Intensity-dependent Rabi model with a Kerr term: can a converged truncation be trusted?

A doublet (σz = ±1, σ₊ = σ₋† = |↑⟩⟨↓|) couples to an untruncated oscillator a. In units of a's quantum,
H = a†a + 4σz + 0.001a†²a² + 0.55(a√(a†a) + √(a†a)a†)(σ₊ + σ₋).
Among the states that H connects to |0,↓⟩ (no quanta), the lowest level seems to settle when a few are kept. Is that plateau the sector's ground energy?

Bounds are rounded outwards (lower ones down, upper ones up). Gaps and percentages come from the printed numbers, and the percentage for the plateau is rounded up.

a√(a†a)σ₊ annihilates |0,↓⟩, and √(a†a)a†σ₊ and √(a†a)a†σ₋ alternately generate |0,↓⟩, |1,↑⟩, |2,↓⟩, |3,↑⟩, |4,↓⟩, …. In this chain d(n) = ⟨n|H|n⟩ and β(n) = ⟨n−1|H|n⟩², counting sites from 0.
|2j,↓⟩: d(2j) = 2j − 4 + 0.001(2j)(2j−1) = 0.004j² + 1.998j − 4, β(2j) = 0.3025(2j)².
|2j+1,↑⟩: d(2j+1) = (2j+1) + 4 + 0.001(2j+1)(2j) = 0.004j² + 2.002j + 5, β(2j+1) = 0.3025(2j+1)².
Thus d = −4, 5, −1.998, 7.006, 0.012, 9.02, 2.03, 11.042, … and β = 0, 0.3025, 1.21, 2.7225, 4.84, 7.5625, 10.89, 14.8225, ….

Cut after sites 1, 2, 3, 4, 6 and 8, the chain gives the upper bounds −4.03348651, −4.03583246, −4.03618067, −4.03623010, −4.03624166 and −4.03624222.

Further along, a flat wave of alternating sign has about this energy:
n | (d(n) + d(n+1))/2 | β(n+1) | β(n+2) | mean d minus both √β
2 | 2.504 | 2.7225 | 4.84 | −1.35
4 | 4.516 | 7.5625 | 10.89 | −1.53
10 | 10.6 | 36.6025 | 43.56 | −2.05
20 | 20.9 | 133.4025 | 146.41 | −2.75
40 | 42.1 | 508.5025 | 533.61 | −3.55
100 | 110.5 | 3085.8025 | 3147.21 | −1.15
200 | 240.5 | 12221.3025 | 12343.21 | 18.9
400 | 560.5 | 48642.3025 | 48885.21 | 119

For any weight q > 0, a link can lower the energy by at most qψ(n)² + (β/q)ψ(n−1)², by a completed square. So H ≥ diag R, with R(n) = d(n) − q(n) − β(n+1)/q(n+1) and q(0) = 0. The weights q(2j) = 0.55(2j) and q(2j+1) = 0.625(2j+1) give
R(2j) = 0.004j² + 1.998j − 4 − 0.55(2j) − 0.484(2j+1) = 0.004j² − 0.07j − 4.484,
R(2j+1) = 0.004j² + 2.002j + 5 − 0.625(2j+1) − 0.55(2j+2) = 0.004j² − 0.348j + 3.275.
So the lowest energy is E ≥ R(18) = −4.79.

Now keep up to 59 sites exact. For the tail, q(2j) = 0.5(2j) and q(2j+1) = 0.55(2j+1) give
R(2j) = 0.004j² + 1.998j − 4 − 0.5(2j) − 0.55(2j+1) = 0.004j² − 0.102j − 4.55,
R(2j+1) = 0.004j² + 2.002j + 5 − 0.55(2j+1) − 0.605(2j+2) = 0.004j² − 0.308j + 3.24.
Positive Schur pivots on those sites prove each lower bound. With S = d(0) − E ≈ 0.0362:
last site kept | lower (pivots) | upper (chain cut there) | gap/S | time
7 | −5.20 (tail) | −4.03 | 32 | 6 ms
14 | −5.20 (tail) | −4.03 | 32 | 5 ms
23 | −5.20 (tail) | −4.03 | 32 | 6 ms
34 | −5.09 (tail) | −4.03 | 29 | 7 ms
46 | −4.70 (tail) | −4.03 | 19 | 8 ms
58 | −4.0362422753 | −4.0362422752 | 2.8e-9 | 9 ms
(tail): set by the least R further out.

So the plateau is the lowest level, to within 0.0002% of S. The last trial state peaks on site 0, |0,↓⟩, with ⟨a†a⟩ ≈ 0.00796 and ⟨σz⟩ ≈ −0.991 (uncertified). The first bound is short by 2082% of S.